A particle in a convex triangle

The vertices are A(0, 0), B(6, 1) and C(4, 3). Bound the lowest eigenvalue λ of the continuum −∇² with hard walls.

Bounds are rounded outwards (lower ones down, upper ones up), and mean energies are rounded up. Gaps come from the printed bounds.

Each side has a linear function d that vanishes on it, and a point's distance from it is d/|∇d|.

side | function | length | value at (4, 3/2) | length/distance
AB | d₁ = 6y − x | √37 | 5 | 37/5
BC | d₂ = 7 − x − y | 2√2 | 3/2 | 8/3
CA | d₃ = 3x − 4y | 5 | 6 | 25/6

The area is S = 7, the perimeter P = 13.911, and the last column adds up to Q = 14.233. As d₁ + 2d₂ + d₃ = 14, the inradius is R ≤ 14/(√37 + 2√2 + 5) ≤ 1.007. With j = 2.4048255… the first zero of J₀, the classical inequalities for convex regions give:

name | inequality | bound
Hersch | λ ≥ (π/2R)² | 2.433
Makai | λ ≥ (πP/4S)² | 2.436
Faber–Krahn | λ ≥ πj²/S | 2.595
Pólya–Szegő | λ ≤ j²Q/2S | 5.880
Pólya | λ ≤ (πP/2S)² | 9.745

Next, |∇ψ|² = (1/10)(∂xψ + 3∂yψ)² + (1/10)(3∂xψ − ∂yψ)². The longest chords in these directions are (14/17)×(1, 3) (between C and (54/17, 9/17)) and (14/13)×(3, −1) (between B and (36/13, 27/13)). On a chord t×v, the squared derivative along v costs at least π²/t², so λ ≥ π²(289/1960 + 169/1960) ≥ 2.306.

Barta's bound is the infimum of −∇²φ/φ for a positive φ. With φ = d₁ d₂^0.8 d₃^0.9 that ratio is

0.32/d₂² + 2.25/d₃² + 8/(d₁d₂) + 48.6/(d₁d₃) − 1.44/(d₂d₃).

Exact Bernstein coefficients on 23 triangles show it to be at least 2.5. At (3.9, 1.8), where d = (6.9, 1.3, 4.5), it is 2.511. This bound is below Faber–Krahn's.

Crouzeix–Raviart elements prove λ₂ ≥ 7.08, so Temple's bound is mean − variance/(7.08 − mean). The trial states are d₁d₂d₃ times a polynomial. The mean energy and variance below belong to the polynomial that is best for Temple, and Rayleigh's upper bound has its own.

degree | terms | mean | variance | Temple | Rayleigh | gap/Rayleigh | time
0 | 1 | 5.001 | 20.0 | no bound | 5.001 | – | 4 ms
1 | 3 | 4.248 | 5.81 | 2.196 | 4.226 | 48% | 5 ms
2 | 6 | 4.231 | 2.039 | 3.515 | 4.093 | 14% | 7 ms
4 | 15 | 4.011 | 0.166 | 3.956 | 3.990 | 0.85% | 10 ms
6 | 28 | 3.98553 | 0.0068 | 3.9833 | 3.9853 | 0.050% | 20 ms
8 | 45 | 3.985306 | 0.00225 | 3.98457 | 3.98521 | 0.016% | 30 ms

Lehmann–Goerisch with 381 quintic finite-element functions gives 3.985201 ≤ λ ≤ 3.985202. At C, with 98.1°, ψ grows as r^1.83, but these polynomials as r².